BN¹¹⁺ at a bond length of 1, lowest π state: from a local energy fitted at a few configurations to a proof

An electron moves around two fixed nuclei on the z axis: A, of charge 7, at z = −0.5, and B, of charge 5, at z = 0.5. Its distances are a from A and b from B. E is the lowest level with angular momentum 1 about the z axis. In atomic units, without the constant Coulomb energy between A and B,
  H = −∇²/2 + V, with V = −7/a − 5/b.
A large variational calculation gives E ≈ −11.00721 (computed), and the continuum for this symmetry starts at 0. The task is to prove a lower bound without a basis set.

Use the prolate spheroidal coordinates λ = a + b and μ = a − b, and let p = λ² − μ², so that λ ≥ 1, −1 ≤ μ ≤ 1 and V = 4μ/p − 24λ/p. The lowest state is unique and has no nodes beyond those that its symmetry forces, so it is χ times a function of λ and μ, where χ = x + iy. As ∇²χ = 0, ∇²(χf) = χΔf, where Δf = ∇²f + 2∇χ·∇f/χ. Then
  |∇λ|² = 4(λ² − 1)/p, |∇μ|² = 4(1 − μ²)/p, ∇λ·∇μ = 0, Δλ = 16λ/p, Δμ = −16μ/p.

The local energy of φ = χ exp(−S) is
  W = Hφ/φ = V + ΔS/2 − |∇S|²/2.
For any state ψ of this form, integration by parts gives ⟨ψ|H − W|ψ⟩ = ∫|∇ψ − ψ∇φ/φ|²/2 ≥ 0, so E ≥ inf W (Barta's inequality). Here S must be finite inside the region. It may have cusps, but no kink across a surface, which would add a delta function to W. It is easy to choose the coefficients that maximize the lowest W on a sample of configurations, but that proves nothing, since the optimum tends to push W down wherever it is not sampled. So minimize W numerically to find a counterexample, a simple configuration where W is lower, add it to the sample, and optimize again. The coefficients are rounded one at a time, optimizing the rest again. Rounding can lower W a little. The final bound is a round number just below inf W, and its gap to E comes from the printed numbers. Where W can diverge, the constraint is that its leading coefficient is not negative. Limits are for ε → 0⁺.

Take S = αλ + βμ + γ ln(4 − μ) + δλ/(2 + λ) + ημ⁴, for which
  W = 8(α − 3)λ/p + 4(1 − 2β)μ/p + 24ημ²(1 − μ²)/p − 32ημ⁴/p + 8δλ/(p(2 + λ)) − 4δ(λ² − 1)/(p(2 + λ)²) − 8δλ²/(p(2 + λ)²) + 4δλ(λ² − 1)/(p(2 + λ)³) + 8γμ/(p(4 − μ)) − 2γ(1 − μ²)/(p(4 − μ)²) − 2(α + δ/(2 + λ) − δλ/(2 + λ)²)²(λ² − 1)/p − 2(1 − μ²)(β + 4ημ³ − γ/(4 − μ))²/p.
The last three terms of S were picked by scanning about 30 simple ones, with constants sized from the variational wave function. That scan already optimized S over all configurations, and proved E ≥ −11.034 with
  S = 2.2938λ + 4.97μ + 17 ln(4 − μ) − 1.18λ/(2 + λ) + 0.025μ⁴.
Here the coefficients are found again from a sample, and the known optimum's gap to E sets how finely to round, and when to stop.

Begin with a sample of typical configurations, drawn at random from the variational wave function and moved to the nearest points of a coarse grid:
  λ = 1.2, μ = 0 (in the midplane): W ≈ −20 + 6.6667α − 0.086806γ + 1.2275δ − (0.78174α + 0.15268δ)² − (1.1785β − 0.29463γ)²
  λ = 1.5, μ = −0.5 (0.50 from A): W ≈ −19 + 6α + 2β − 0.48148γ + 0.86297δ + 1.25η − (1.118α + 0.18254δ)² − (0.86603β − 0.19245γ − 0.43301η)²
  λ = 1.5, μ = 0.5 (0.50 from B): W ≈ −17 + 6α − 2β + 0.5102γ + 0.86297δ + 1.25η − (1.118α + 0.18254δ)² − (0.86603β − 0.24744γ + 0.43301η)²
  λ = 2, μ = −0.5 (0.75 from A): W ≈ −13.33 + 4.267α + 1.067β − 0.2568γ + 0.4333δ + 0.6667η − (1.265α + 0.1581δ)² − (0.6325β − 0.1405γ − 0.3162η)²
  λ = 1.5, μ = 0 (in the midplane): W ≈ −16 + 5.333α − 0.05556γ + 0.7671δ − (1.054α + 0.1721δ)² − (0.9428β − 0.2357γ)²
  λ = 2, μ = −1 (on the axis, 0.50 from A): W = −2α² − αδ/2 − δ²/32 + 16α/3 + 8β/3 − 8γ/15 + 13δ/24 − 32η/3 − 52/3

Round 1. The best coefficients for the sample are about η = −0.4, δ = −15.84, γ = −15.66, β = −3.491 and α = 4.3132, and the lowest W in it is then −10.488. That is above the computed E, so W must be lower somewhere else.
A counterexample is λ = 1, μ = 1 − ε (at B), where
  εW → 4α − 4β + 4γ/3 + 8δ/9 − 16η − 10.
With these coefficients that is −7.3, so W → −∞. Add it to the sample.

Round 2. The best coefficients for the sample are about η = −0.47, δ = −11, γ = −0.73, β = 0.355 and α = 3.6634, and the lowest W in it is then −10.822. That is above the computed E, so W must be lower somewhere else.
A counterexample is λ = 1, μ = 0.99 (between A and B, 0.0050 from B), where
  W ≈ −1007.04 + 402.01α − 397.99β + 132.002γ + 89.3356δ − 1521.15η − (1.41421β − 0.469838γ + 5.48884η)².
With these coefficients that is −42.7. Add it to the sample.

Round 3. The best coefficients for the sample are about η = −0.33, δ = −9.3, γ = 4.24, β = 1.528 and α = 3.424, and the lowest W in it is then −10.842. That is above the computed E, so W must be lower somewhere else.
A counterexample is λ = 1, μ = ε − 1 (at A), where
  εW → 4α + 4β − 4γ/5 + 8δ/9 − 16η − 14.
With these coefficients that is −0.57, so W → −∞. Add it to the sample.

Round 4. The best coefficients for the sample are about η = −0.39, δ = −9.8, γ = 2.5, β = 1.14 and α = 3.4953, and the lowest W in it is then −10.843. That is above the computed E, so W must be lower somewhere else.
A counterexample is λ = 1, μ = −0.97 (between A and B, 0.015 from A), where
  W ≈ −471.74 + 135.36α + 131.3β − 26.5γ + 30.081δ − 456.76η − (1.4142β − 0.28455γ − 5.1629η)².
With these coefficients that is −40.3. Add it to the sample.

Round 5. The best coefficients for the sample are about η = −0.53, δ = −11.2, γ = −1.68, β = 0.175 and α = 3.6953, and the lowest W in it is then −10.849. That is above the computed E, so W must be lower somewhere else.
A counterexample is λ = 1, μ = 0.9 (between A and B, 0.050 from B), where
  W ≈ −107.4 + 42.11α − 37.89β + 12.02γ + 9.357δ − 91.06η − (1.414β − 0.4562γ + 4.124η)².
With these coefficients that is −36.5. Add it to the sample.

Round 6. The best coefficients for the sample are about η = −0.15, δ = −4.74, γ = 13.23, β = 3.913 and α = 2.794, and the lowest W in it is then −10.984. That is above the computed E, so W must be lower somewhere else.
A counterexample is λ = 1, μ = −0.9 (between A and B, 0.050 from A), where
  W ≈ −145.263 + 42.1053α + 37.8947β − 7.81692γ + 9.35673δ − 91.0611η − (1.41421β − 0.288615γ − 4.12385η)².
With these coefficients that is −18.90. Add it to the sample.

Round 7. The best coefficients for the sample are about η = 0.022, δ = −1.42, γ = 17.05, β = 4.9894 and α = 2.3257, and the lowest W in it is then −11.017.
A counterexample is λ = 1, μ = 0.7 (between A and B, 0.15 from B), where
  W ≈ −41.5686 + 15.6863α − 10.9804β + 3.14374γ + 3.48584δ − 3.3051η − (1.41421β − 0.42855γ + 1.9403η)².
With these coefficients that is −11.338. Add it to the sample.

Round 8. The best coefficients for the sample are about η = 0.031, δ = −1.25, γ = 17.41, β = 5.0815 and α = 2.3023, and the lowest W in it is then −11.024.
A counterexample is λ = 1, μ = −0.4 (between A and B, 0.30 from A), where
  W ≈ −30.476 + 9.5238α + 3.8095β − 0.96911γ + 2.1164δ + 2.8648η − (1.4142β − 0.32141γ − 0.36204η)².
With these coefficients that is −11.115. Add it to the sample.

Round 9. The best coefficients for the sample are about η = 0.026, δ = −1.19, γ = 17, β = 4.9743 and α = 2.2947, and the lowest W in it is then −11.029.
A counterexample is λ = 1, μ = 0.6 (between A and B, 0.20 from B), where
  W ≈ −33.75 + 12.5α − 7.5β + 2.03287γ + 2.77778δ + 2.16η − (1.41421β − 0.415945γ + 1.22188η)².
With these coefficients that is −11.064. Add it to the sample.

Round 10. The best coefficients for the sample are about η = 0.029, δ = −1.17, γ = 17.2, β = 5.0268 and α = 2.2918, and the lowest W in it is then −11.029.
A counterexample is λ = 1.2, μ = 0.6 (0.30 from B), where
  W ≈ −24.4444 + 8.88889α − 4.44444β + 1.20466γ + 1.63665δ + 1.28η − (0.902671α + 0.176303δ)² − (1.08866β − 0.320195γ + 0.940604η)².
With these coefficients that is −11.041. Add it to the sample.

Round 11. The best coefficients for the sample are about η = 0.032, δ = −1.16, γ = 17.39, β = 5.077 and α = 2.2906, and the lowest W in it is then −11.030.
A counterexample is λ = 1.2, μ = −0.3 (0.45 from A), where
  W ≈ −22.222 + 7.1111α + 1.7778β − 0.48635γ + 1.3093δ + 1.264η − (0.80737α + 0.15769δ)² − (1.1611β − 0.27002γ − 0.1254η)².
With these coefficients that is −11.049. Add it to the sample.

Round 12. The best coefficients for the sample are about η = 0.027, δ = −1.18, γ = 17.12, β = 5.002 and α = 2.2934, and the lowest W in it is then −11.031.
A counterexample is λ = 1.2, μ = −0.4 (0.40 from A), where
  W ≈ −23.75 + 7.5α + 2.5β − 0.63598γ + 1.3809δ + 1.88η − (0.82916α + 0.16194δ)² − (1.1456β − 0.26037γ − 0.29328η)².
With these coefficients that is −11.037. Add it to the sample.

Round 13. The best coefficients for the sample are about η = 0.024, δ = −1.19, γ = 16.96, β = 4.958 and α = 2.295, and the lowest W in it is then −11.032.
A counterexample is λ = 1.1, μ = −0.5 (0.30 from A), where
  W ≈ −29.5833 + 9.16667α + 4.16667β − 1.00309γ + 1.84899δ + 2.60417η − (0.661438α + 0.137656δ)² − (1.25β − 0.277778γ − 0.625η)².
With these coefficients that is −11.036. Add it to the sample.

Round 14. The best coefficients for the sample are about η = 0.025, δ = −1.18, γ = 17, β = 4.9698 and α = 2.2937, and the lowest W in it is then −11.033.
No configuration is much lower now. With S = 2.2937λ + 4.9698μ + 17 ln(4 − μ) − 1.18λ/(2 + λ) + 0.025μ⁴, the inequality W ≥ −11.034, with its denominators cleared, was verified rigorously for all configurations by Bernstein subdivision. That proves E ≥ −11.034, which leaves a gap of 0.027 to the computed E. This bound is the same as the one that the scan had already proved. Without rounding, the lowest W in the sample could reach −11.032 (computed). So no coefficients can give more than about that, and the rest of the gap needs more terms.